Casimir bounds for a Heisenberg magnet on an infinite sawtooth chain

Site i has spin sᵢ and spin vector Sᵢ (ħ = 1). H is the sum of h over all shifts of the site numbers by multiples of 2. Enclose the ground-state energy per cell, e₀, for
  (a) h = S₁·S₂ + S₁·S₃ + 2S₂·S₃, with all spins 1
  (b) h = 2S₁·S₂ + S₁·S₃ + S₂·S₃, with spin 1/2 on site 1; 3/2 on site 2
  (c) h = 4S₁·S₂ + S₁·S₃ + S₂·S₃, with all spins 3/2

(a) Giving each term its own lowest eigenvalue, e₀ ≥ −8. Larger blocks can do better, and the addition of angular momenta solves some of them. Translates of a term count as the same term.

If the spins of two groups of sites add up to p ≥ q, the scalar product of their spin vectors is at least −q(p + 1). Allowing stars (a site with some of its neighbours), write h as the sum of the left sides in
  S₃·S₂ ≥ −1·2 = −2
  (1/2)S₃·(S₂ + S₄) ≥ −(1/2)·1·3 = −3/2
  (1/2)S₃·(S₁ + S₂ + S₄ + S₅) ≥ −(1/2)·1·5 = −5/2
The shared terms add up: 1 + 1/2 + 1/2 = 2 for S₂·S₃; 1/2 + 1/2 = 1 for S₁·S₂; (1/2)·2 = 1 for S₁·S₃. So e₀ ≥ −6.

Over all pairs of a group with total spin S, Σ Sᵢ·Sⱼ = [S(S+1) − Σ sᵢ(sᵢ+1)]/2. Allowing fully connected groups, write h as the sum of the left sides in
  S₃·S₂ ≥ −2
  S₁·S₂ + S₁·S₃ + S₂·S₃ ≥ (0 − 3·2)/2 = −3
Here 1 + 1 = 2 for S₂·S₃. So e₀ ≥ −5.

For an upper bound, take the state, repeated every two sites, with
  the singlet S₂·S₃ = −2
A bond between separate factors of the state gives ⟨Sᵢᶻ⟩⟨Sⱼᶻ⟩. This gives ⟨h⟩ = 2·(−2) = −4.

Hence −5 ≤ e₀ ≤ −4, a gap of 25% of the trial energy's depth below the spectrum's mean (at 0). A ring of 8 sites gives −4.000 (uncertified).

(b) Term by term, e₀ ≥ −9/2.

Allowing stars, write h as the sum of the left sides in
  S₁·S₂ ≥ −(1/2)·(5/2) = −5/4
  (1/2)S₃·(S₂ + S₄) ≥ −(1/2)·(1/2)·4 = −1
  (1/2)S₃·(S₁ + S₂ + S₄ + S₅) ≥ −(1/2)·(1/2)·5 = −5/4
Here 1 + 1/2 + 1/2 = 2 for S₁·S₂; 1/2 + 1/2 = 1 for S₂·S₃; (1/2)·2 = 1 for S₁·S₃. So e₀ ≥ −7/2 = −3.5. Allowing fully connected groups gains nothing.

For an upper bound, take the state, repeated every two sites, with
  S₂ and S₁ coupled to spin 1 up, with scalar product −5/4 and ⟨S₁ᶻ⟩ = −1/4, ⟨S₂ᶻ⟩ = 5/4
The moments follow from a rule: if spins p and q are coupled to total spin S with Sᶻ = S, the first has the mean z component [S(S+1) + p(p+1) − q(q+1)]/(2S + 2). This gives ⟨h⟩ = 2·(−5/4) + (−1/4)·(−1/4) + (5/4)·(−1/4) = −11/4 = −2.75.

Hence −3.5 ≤ e₀ ≤ −2.75, a gap of 27% of the trial energy's depth below the spectrum's mean (at 0). A ring of 8 sites gives −2.892.

(c) Term by term, e₀ ≥ −45/2.

Allowing stars, write h as the sum of the left sides in
  3S₁·S₂ ≥ −3·(3/2)·(5/2) = −45/4
  (1/2)S₃·(S₂ + S₄) ≥ −(1/2)·(3/2)·4 = −3
  (1/2)S₃·(S₁ + S₂ + S₄ + S₅) ≥ −(1/2)·(3/2)·7 = −21/4
Here 3 + 1/2 + 1/2 = 4 for S₁·S₂; 1/2 + 1/2 = 1 for S₂·S₃; (1/2)·2 = 1 for S₁·S₃. So e₀ ≥ −39/2 = −19.5.

Allowing fully connected groups, write h as the sum of the left sides in
  3S₁·S₂ ≥ −45/4
  S₁·S₂ + S₁·S₃ + S₂·S₃ ≥ (3/4 − 3·(15/4))/2 = −21/4
Here 3 + 1 = 4 for S₁·S₂. So e₀ ≥ −33/2 = −16.5.

For an upper bound, take the state, repeated every two sites, with
  the singlet S₁·S₂ = −15/4
This gives ⟨h⟩ = 4·(−15/4) = −15.

Hence −16.5 ≤ e₀ ≤ −15, a gap of 10% of the trial energy's depth below the spectrum's mean (at 0). A ring of 6 sites gives −15.000.